The saturation field of a spin-½ Heisenberg strip with three sites, one square and one hexagon per cell

Each cell n ∈ ℤ has spins aₙ, bₙ and cₙ of length ½ (ħ = 1), and

H = H₀ − h Sᶻ_total, with H₀ = Σₙ [aₙ·aₙ₊₁ + bₙ·bₙ₊₁ + aₙ·bₙ₊₁ + bₙ·cₙ₊₁ + cₙ·aₙ₊₂].

Bracket h_sat, the least h at which the polarized state is a ground state.

Upper bounds are rounded up.

The polarized state has ⟨H₀⟩ = 1.25 per cell. A magnon (one spin lowered by a step) of momentum k costs an eigenvalue of h + T, where the Hermitian matrix T has

T_aa = −2 + cos k, T_bb = −2 + cos k, T_cc = −1, T_ab = 0.5 e^(ik), T_ac = 0.5 e^(−2ik), T_bc = 0.5 e^(ik).

With u = cos k, det(h + T) = h³ + 2uh² − 5h² + u²h − 6uh + 7.25h + 2u⁴ − 3u² + 3.5u − 2.5. This is h(h − 1.5)² at k = 0 and (h − 3.5)(h² − 3.5h + 2) at k = π. Over all k, the largest root in h occurs at k ≈ 0.874π. Below it a magnon lowers the energy, so h_sat ≥ h₁ ≈ 3.532268.

For each spin let ν = ½ − Sᶻ and β = S⁺. Then, summing the quadratic form over sites, H = const + β†(h + T)β + V, with

V = Σₙ [ν(aₙ)ν(aₙ₊₁) + ν(bₙ)ν(bₙ₊₁) + ν(aₙ)ν(bₙ₊₁) + ν(bₙ)ν(cₙ₊₁) + ν(cₙ)ν(aₙ₊₂)].

Every part is nonnegative at h₁, so h_sat = h₁ exactly.

For comparison, H is the sum of the translates of

K = a₂·a₃ + b₂·b₃ + a₂·b₃ + b₂·c₃ + c₁·a₃ − h[(1/2) (aᶻ₂ + aᶻ₃ + bᶻ₂ + bᶻ₃) + (1/3) (cᶻ₁ + cᶻ₂ + cᶻ₃)],

whose polarized state lies below all its states with 1, 2, 3 and 4 magnons beyond h ≈ 3.837, 3.500, 2.871 and 2.278 respectively (no larger number needs more than the highest of these), so h_sat ≤ 3.837. Adding to K the best terms that cancel between translates gives 3.53227.

With coupling g on cₙ·aₙ₊₂, the cluster a₁…c₃ confirms each h₁ as h_sat to 0.00001:

g | h₁ | reached at
−1 | 3.3368 | k = π
0.25 | (23 + √17)/8 ≈ 3.3904 | k = π
0.5 | 2 + √2 ≈ 3.4142 | k = π
1.5 | 3.7714 | k ≈ 0.846π
2 | 4.0921 | k ≈ 0.840π
3 | 4.8812 | k ≈ 0.847π